Certifying the spin gap of a C₁₂H₁₂ hydrocarbon with one heptagon in the Hubbard model

The molecule is C₁₂H₁₂, with the SMILES C=C1C=CC(=C)C(=C)C(=C)C1=C. Its 12 carbons, numbered in that order, have one π orbital each, and the 12 bonds are 1–2–3–4–5–6, 7–8, 9–10, 11–12, 2–11, 5–7, 7–9 and 9–11. The Hamiltonian is H = −t Σ hᵢⱼ + U Σ nᵢ↑nᵢ↓, where hᵢⱼ = Σσ (c†ᵢσ cⱼσ + h.c.) hops along a bond. Here t = 1 and U = 2, so energies are in units of t.

For 12 π electrons in this finite lattice model, E(S) is the lowest energy with total spin S. Which spin lies lowest, and by how much?

Bounds are rounded outwards (lower ones down, upper ones up). Gaps and percentages come from the rounded numbers.

The Hückel levels are −2.337, −1.764, −1.569, −0.694, −0.593, −0.374, 0.396, 0.472, 1, 1.163, 2.061 and 2.238, so 12 free electrons close a shell below a gap of 0.770. Atom by atom, the frontier orbitals are (0.47, 0.18, −0.28, −0.28, 0.18, 0.47, −0.12, −0.33, 0.11, 0.29, −0.12, −0.33) at −0.374 and (0.52, −0.21, −0.34, 0.34, 0.21, −0.52, 0.10, −0.24, 0, 0, −0.10, 0.24) at 0.396. The odd ring on atoms 2, 3, 4, 5, 7, 9 and 11 puts the graph outside Lieb's theorem. The table has the first four of the seven possible spins.

S | multiplets | free electrons | E(S) ≤ (Lanczos vector)
0 | 226,512 | −14.66 | −9.749
1 | 382,239 | −13.89 | −9.226
2 | 196,625 | −12.83 | −8.549
3 | 44,044 | −11.13 | −7.537

The trial states suggest Δ = E(1) − E(0) ≈ 0.523, but a positive lower bound on Δ needs a lower bound on E(1) above −9.749. We minimize ⟨H⟩ over moments for which ⟨A†B⟩ is a positive semidefinite matrix, and verify the dual solution in interval arithmetic. The sector enters as ⟨A†Z⟩ = 0 for Z = Σnᵢ − 12 and the total Sᶻ − S and S⁺, which annihilate a multiplet's top state. Moments are averaged over the symmetry (1↔6, 2↔5, 3↔4, 7↔11, 8↔12). Rung 0 draws A and B from 1, cᵢσ, nᵢ, nᵢ↑nᵢ↓, cᵢ↑cᵢ↓ and the spins Sᵢ, and each later rung adds a family, all together with adjoints, spin-rotated images and i ↔ j.

rung | added | moments | seconds | E(0) ≥ | E(1) ≥ | Δ ≥ | Δ ≤
0 | – | 261 and 474 | 0.5 | −14.663 | −13.881 | −4.132 | 5.437
1 | nᵢ↓cᵢ↑ on the 12 atoms | 364 and 680 | 0.7 | −10.250 | −9.916 | −0.167 | 1.024
2 | Sᶻᵢcⱼ↑ + S⁻ᵢcⱼ↓ on the 12 bonds | 733 and 1443 | 4.1 | −9.951 | −9.558 | 0.191 | 0.725
3 | Sᶻᵢcₖ↑ + S⁻ᵢcₖ↓ on the 17 pairs i, k two bonds apart | 1641 and 3424 | 34 | −9.852 | −9.492 | 0.257 | 0.626
4 | c†ᵢσ cⱼσ′ and cᵢσ cⱼσ′ on the 12 bonds | 2007 and 4386 | 60 | −9.849 | −9.477 | 0.272 | 0.623

Rung 2 is the first to prove Δ > 0, and the last bracket is 67% as wide as the expected gap. For the other spins, rung 1 without the condition on S⁺ gives E(S) ≥ −9.157 for all S ≥ 2. So the ground state is a singlet, and these bounds put every other spin at least 0.272 higher. The differences of each rung's two lower bounds, 0.334, 0.393, 0.360 and 0.372 from rung 1 on, are only estimates. At rung 2, a rotation-invariant mixture with only ⟨S²⟩ ≥ 2 has 733 moments and gives E(1) ≥ −9.955, a loss of 0.397. Keeping Sᶻ = 1 but dropping the condition on S⁺ gives −9.558, with no loss at these digits.

Some uncertified moments at rung 4, beside the symmetry-averaged trial states', are:

moment | S = 0, optimum | S = 0, trial | S = 1, optimum | S = 1, trial
⟨Sᶻ₁⟩ | 0.000 | 0.000 | 0.218 | 0.312
⟨Sᶻ₂⟩ | 0.000 | 0.000 | 0.008 | 0.006
⟨Sᶻ₃⟩ | 0.000 | 0.000 | 0.066 | 0.121
⟨Sᶻ₇⟩ | 0.000 | 0.000 | 0.013 | 0.004
⟨Sᶻ₈⟩ | 0.000 | 0.000 | 0.128 | 0.055
⟨Sᶻ₉⟩ | 0.000 | 0.000 | 0.010 | −0.002
⟨Sᶻ₁₀⟩ | 0.000 | 0.000 | 0.125 | 0.004
⟨h₁₂⟩ | 1.433 | 1.487 | 1.174 | 1.040
⟨h₂₃⟩ | 0.871 | 0.831 | 1.021 | 1.165
⟨h₂,₁₁⟩ | 0.757 | 0.721 | 0.838 | 0.798
⟨h₃₄⟩ | 1.470 | 1.500 | 1.247 | 1.014
⟨h₇₈⟩ | 1.490 | 1.530 | 1.319 | 1.454
⟨h₇₉⟩ | 0.767 | 0.732 | 0.842 | 0.729
⟨h₉,₁₀⟩ | 1.485 | 1.525 | 1.322 | 1.530
electrons per orbital at −0.593 | 1.853 | 1.862 | 1.736 | 1.772
electrons per orbital at −0.374 | 1.745 | 1.809 | 1.267 | 1.151
electrons per orbital at 0.396 | 0.227 | 0.182 | 0.646 | 0.920
electrons per orbital at 0.472 | 0.208 | 0.168 | 0.439 | 0.210

For other values of U the first rungs give these lower bounds on Δ.

U | E(0) ≤ | E(1) ≤ | difference | rung 1 | rung 2
1 | −11.939 | −11.307 | 0.632 | 0.307 | 0.467
4 | −6.724 | −6.352 | 0.372 | −0.753 | −0.145
8 | −3.861 | −3.644 | 0.217 | −0.933 | −0.270
16 | −2.012 | −1.898 | 0.114 | −0.658 | −0.180